Bounds on Li₄¹⁰⁺ (line with spacings R, 2R and R, R = 0.8 bohr) carried over from other molecules

Two electrons move in the continuum around fixed nuclei: Li(1), Li(2), Li(3) and Li(4) lie on a line in that order, with spacings R, 2R and R, where R = 0.8. In atomic units Ĥ = h₁ + h₂ + 1/r₁₂, with h = −∇²/2 − 3/r_Li(1) − 3/r_Li(2) − 3/r_Li(3) − 3/r_Li(4). Energies omit the nuclear repulsion, 2·9/0.8 + 9/1.6 + 2·9/2.4 + 9/3.2 = 38.4375. The point group is D∞h, of whose rotations about the z axis only multiples of 45° are used to sort the states. How well do certified results for other charges and sizes bound the energy E of its lowest singlet and triplet, with no new integral?

Bounds are rounded outwards (lower ones down, upper ones up), with L/κ and its weighted sum rounded down and the cost of missing charge up. Percentages come from the printed numbers.

Let another molecule have the certified lower bound L, and fit on some of these centres when enlarged κ times. Scaling gives κT − ΣZ/r + 1/r₁₂ ≥ L/κ with its charges Z, where T is the kinetic energy. Averaging over equivalent placings shares those charges out. From a library of solved molecules of comparable charge and size, a linear program picks some, with weights w that use no more repulsion than Ĥ has (Σw ≤ 1), and leave a share t = 1 − Σwκ ≥ 0 of T. If charges totalling z are missing once w is rounded down, they and tT are bounded like a hydrogenic atom, which costs z²/t for singlets and 5z²/(8t) for triplets. Then E is at least Σ wL/κ less that cost. Each row names a molecule, its charges and the centres that it is put on, and κ is the first two centres' distance here over that in the molecule (rounded up if irrational). The linear program is run with molecules of up to two, three and then four centres, and a run is left out if it closes under a tenth of the remaining gap to the direct upper bound below.

singlets of diatomics | L | κ | Z at Li(1) | Z at Li(2) | L/κ | w
Ne₂¹⁸⁺ (10, 10) on Li(1), Li(3) | −115.216 | 2.4/1.25 = 1.92 | 5 | 5 | −60.009 | 0.34
Be₂⁶⁺ (4, 4) on Li(1), Li(2) | −20.757 | 0.8/1.5 = 8/15 | 2 | 2 | −38.920 | 0.647
weighted sum |  | 1871/1875 | 2.994 | 2.994 | −45.5843 | 0.987

With z = 2·0.006 + 2·0.006 and t = 4/1875, E ≥ −45.5843 − 0.2700 = −45.8543.

singlets of up to four centres | L | κ | Z at Li(1) | Z at Li(2) | L/κ | w
He₄⁶⁺ (2, 2, 2, 2) on Li(1), Li(2), Li(3), Li(4) | −9.949 | 0.8/1.25 = 0.64 | 2 | 2 | −15.546 | 0.419
Be₄¹⁴⁺ (4, 4, 4, 4) on Li(1), Li(2), Li(3), Li(4) | −35.017 | 0.8/0.8 = 1 | 4 | 4 | −35.017 | 0.473
B₂⁸⁺ (5, 5) on Li(1), Li(3) | −34.558 | 2.4/1 = 2.4 | 2.5 | 2.5 | −14.400 | 0.107
weighted sum |  | 0.99796 | 2.9975 | 2.9975 | −24.6177 | 0.999

With z = 2·0.0025 + 2·0.0025 and t = 0.00204, E ≥ −24.6177 − 0.0491 = −24.6668. From above, the library's best singlet trial function for this shape, that of He₄⁶⁺ (2, 2, 2, 2) on Li(1), Li(2), Li(3), Li(4), with κ = 0.64, has T ≤ 4.182, 1/r₁₂ ≤ 0.304 and Σ1/r ≥ 1.578 at Li(1)/Li(4) and 2.029 at Li(2)/Li(3), so E ≤ 4.182/0.64² + (0.304 − 6·1.578 − 6·2.029)/0.64 ≤ −23.130.

triplets of diatomics | L | κ | Z at Li(1) | Z at Li(2) | L/κ | w
Ne₂¹⁸⁺ (10, 10) on Li(1), Li(3) | −115.216 | 2.4/1.25 = 1.92 | 5 | 5 | −60.009 | 0.34
Be₂⁶⁺ (4, 4) on Li(1), Li(2) | −20.686 | 0.8/1.5 = 8/15 | 2 | 2 | −38.787 | 0.647
weighted sum |  | 1871/1875 | 2.994 | 2.994 | −45.4983 | 0.987

With z = 2·0.006 + 2·0.006 and t = 4/1875, E ≥ −45.4983 − 0.1688 = −45.6671.

triplets of up to four centres | L | κ | Z at Li(1) | Z at Li(2) | L/κ | w
LiHe₃⁷⁺ (3, 2, 2, 2) on Li(1), Li(2), Li(3), Li(4) | −13.726 | 0.8/1 = 0.8 | 2.5 | 2 | −17.158 | 0.48
Be₄¹⁴⁺ (4, 4, 4, 4) on Li(1), Li(2), Li(3), Li(4) | −35.015 | 0.8/0.8 = 1 | 4 | 4 | −35.015 | 0.433
Be₂⁶⁺ (4, 4) on Li(2), Li(3) | −24.146 | 1.6/0.8 = 2 | 0 | 4 | −12.073 | 0.06
B₂⁸⁺ (5, 5) on Li(1), Li(3) | −34.001 | 2.4/1 = 2.4 | 2.5 | 2.5 | −14.168 | 0.025
weighted sum |  | 0.997 | 2.9945 | 2.9945 | −24.4760 | 0.998

With z = 2·0.0055 + 2·0.0055 and t = 0.003, E ≥ −24.4760 − 0.1009 = −24.5769. From above, the library's best triplet trial function for this shape, that of He₄⁶⁺ (2, 2, 2, 2) on Li(1), Li(2), Li(3), Li(4), with κ = 0.64, has T ≤ 4.200, 1/r₁₂ ≤ 0.301 and Σ1/r ≥ 1.583 at Li(1)/Li(4) and 2.028 at Li(2)/Li(3), so E ≤ 4.200/0.64² + (0.301 − 6·1.583 − 6·2.028)/0.64 ≤ −23.128.

Solving this system directly shows the losses. In brackets is each bound's distance from the direct upper bound, relative to the ionization energy (the ion's ground energy, from a separate trial function, less this level's upper bound: −11.881 + 23.161 = 11.280 for ¹Σg⁺, −11.881 + 23.149 = 11.268 for ³Σu⁺):

spin | direct enclosure | direct, without electron repulsion | carried lower bounds | carried upper bound
singlet | [−23.161936, −23.161777] | −23.768 (5.4%) | −45.8543 (201%), −24.6668 (13%) | −23.130 (0.28%)
triplet | [−23.1494813, −23.1494428] | −23.638 (4.3%) | −45.6671 (200%), −24.5769 (13%) | −23.128 (0.19%)